An off-centre donor in a parabolic dot

The confinement has ω_x = 0.1, ω_y = 0.1 and ω_z = 0.25. In effective atomic units and without spin, H = ½p² + 0.005(x − 2)² + 0.005y² + 0.03125z² − 1/r. Enclose E, the lowest level with even parity under y → −y and even parity under z → −z, in the 3D continuum.

Bounds, including intermediate ones, are rounded outwards (lower ones down, upper ones up), and each ε up to which W ≥ 0 is proved is rounded down. Gaps and percentages come from the printed numbers.

Expanded, H = H₀ − 1/r with H₀ = ½p² + 0.005ρ² + 0.03125z² − 0.02x + 0.02, where ρ² = x² + y². Its normal modes have Ω = 0.1 along x; Ω = 0.1 along y; Ω = 0.25 along z. So its spectrum in the sector starts at E₀ = 0.225.

Dropping the harmonic terms leaves the Coulomb level n = 1, so E ≥ −1/2. Giving 0.475p² to the attraction puts its level n = 1 at −0.5/0.95. Then H₀ − 0.475p² starts at 0.225·√0.05 ≥ 0.0503. Together, E ≥ −0.4761. From above, the trial function e^(−λr) with nℓ, abs(m) = 1s, 0 has ⟨H⟩ = 0.5λ² − λ + 0.02 + 0.04125/λ², and λ = 1.1 gives E ≤ −0.4409.

To prove E ≥ ε, show that H − ε has no negative eigenvalue. For a share t of the kinetic energy, write H − ε = [t(p² + λ²)/2 − 1/r] + W. The bracket is diagonal in the Sturmians, which are Coulomb functions with the common exponent λ and ⟨1/r⟩ = 1. Its entries are tλn − 1, with n = radial nodes + ℓ + 1, so only the first few are negative. If W ≥ 0, then W ≥ WP(PWP)⁻¹PW for any projector P (Aronszajn), and with P on a few Sturmians that leaves a finite matrix. For one function φ, with w = ⟨s, Wφ⟩ on each Sturmian s, the determinant changes sign, so that one negative eigenvalue is lifted, if ⟨φ, Wφ⟩ + Σw²/(tλn − 1) < 0. Sturmians left out of a table have w = 0.

Take t = 0.87, λ = 1.1 and ε = −0.4454. Then H₀ − 0.435p² starts at 0.225·√0.13 ≥ 0.081124. That is at least ε + tλ²/2 = 0.08095, so W ≥ 0. For the single Sturmian φ with nℓ, abs(m) = 1s, 0,
  Wφ = [0.143/r − 0.1396 + 0.005ρ² + 0.03125z² − 0.02x]φ.
The table has each operator's element between s and φ at λ = 1. By scaling, w is their sum with the weights −0.1396/1.1 ≈ −0.12691, 0.005/1.1³ ≈ 0.0037566, 0.03125/1.1³ ≈ 0.023479 and −0.02/1.1² ≈ −0.016529, plus 0.143 for s = φ.
s (nℓ, abs(m)) | overlap | ρ² | z² | x | w | tλn − 1 | w²/(tλn − 1)
1s, 0 | 1 | 2 | 1 | 0 | 0.04708 | −0.043 | −0.05155
2s, 0 | −√2/2 | −3√2 | −3√2/2 | 0 | 0.02399 | 0.914 | 6.297e-4
2p, 1 | 0 | 0 | 0 | −√2 | 0.02338 | 0.914 | 5.981e-4
3s, 0 | 0 | 2√3 | √3 | 0 | 0.05368 | 1.871 | 0.001540
3p, 1 | 0 | 0 | 0 | √2/2 | −0.01169 | 1.871 | 7.3e-5
3d, 0 | 0 | −√6 | √6 | 0 | 0.04831 | 1.871 | 0.001247
4s, 0 | 0 | −1 | −1/2 | 0 | −0.01550 | 2.828 | 8.5e-5
4d, 0 | 0 | 1 | −1 | 0 | −0.01972 | 2.828 | 1.4e-4
The last column and ⟨φ, Wφ⟩ = 0.04708 add up to −1.6e-4 < 0. That lifts the bracket's only negative entry, so E ≥ −0.4454.

Now P takes all Sturmians with n ≤ N. The upper bound is Rayleigh–Ritz's in the same shells, with its own λ, and both are checked in interval arithmetic.
N | functions | λ | t | lower | upper | gap/binding | seconds, given λ
1 | 1 | 1.1 | 0.87 | −0.44526 | −0.4409 | 0.0065 | 0.03
2 | 3 | 0.95 | 0.9992 | −0.44489 | −0.4432 | 0.0025 | 0.01
3 | 7 | 1.2 | 0.768 | −0.444605 | −0.44438 | 3.4e-4 | 0.03
5 | 22 | 1.2 | 0.767 | −0.4445630 | −0.4445592 | 5.7e-6 | 0.04
7 | 50 | 1 | 0.968 | −0.44456189 | −0.44456163 | 3.9e-7 | 0.07
The binding energy obeys 0.66956163 ≤ E₀ − E ≤ 0.66956189, and relative gaps use its lower end. The earlier lower bounds fall short of the best upper one by 8.3% (free atom), 4.7% (shared kinetic energy) and 0.13% (one-function projection). For a host like GaN (mass 0.22, permittivity 9.5) the energy unit is 66.3 meV, so this level lies about 44.4 meV below E₀.

Perturbation theory from −1/2 adds 0.06125 at first order, and −0.006097 (ℓ = 0), −0.0009 (ℓ = 1) and −0.002297 (ℓ = 2) at second order. Its total, −0.44804, is below the best lower bound by 0.52% of the binding energy.

At N = 3 and λ = 1.2, a small t leaves more Sturmians with tλn < 1, and a large t makes W ≥ 0 fail sooner:
t | 1/(tλ) | W ≥ 0 is proved up to ε = | lower
0.08 | 10.4 | 0.1582 | none found
0.2 | 4.17 | 0.0572 | none found
0.4 | 2.08 | −0.1138 | −0.44514
0.768 | 1.09 | −0.4446 | −0.444605
0.88 | 0.947 | −0.5557 | −0.556

The best Ritz function's moments (uncertified), with the first trial's in brackets, are ⟨1/r⟩ ≈ 1.06 (1.10), ⟨x²⟩ ≈ 0.886 (0.826), ⟨y²⟩ ≈ 0.876 (0.826), ⟨z²⟩ ≈ 0.766 (0.826) and ⟨x⟩ ≈ 0.0672 (0). The weights of ℓ = 0, 1 and 2 are 0.9975, 0.0013 and 0.0012.

Other levels, bounded the same way:
sector | level | lower | upper | level − E ≥ | ≤
even in y, odd in z | 1 | 0.13179 | 0.13180 | 0.57635 | 0.57637
odd in y, even in z | 1 | 0.03221 | 0.03222 | 0.47677 | 0.47679
odd in y, odd in z | 1 | 0.33965 | 0.33966 | 0.78421 | 0.78423

Varying the offset, which leaves E₀ the same:
offset | binding at least | at most
0.2 | 0.68869 | 0.68870
1.2 | 0.68193 | 0.68194
2 | 0.66956 | 0.66957
2.6 | 0.65622 | 0.65623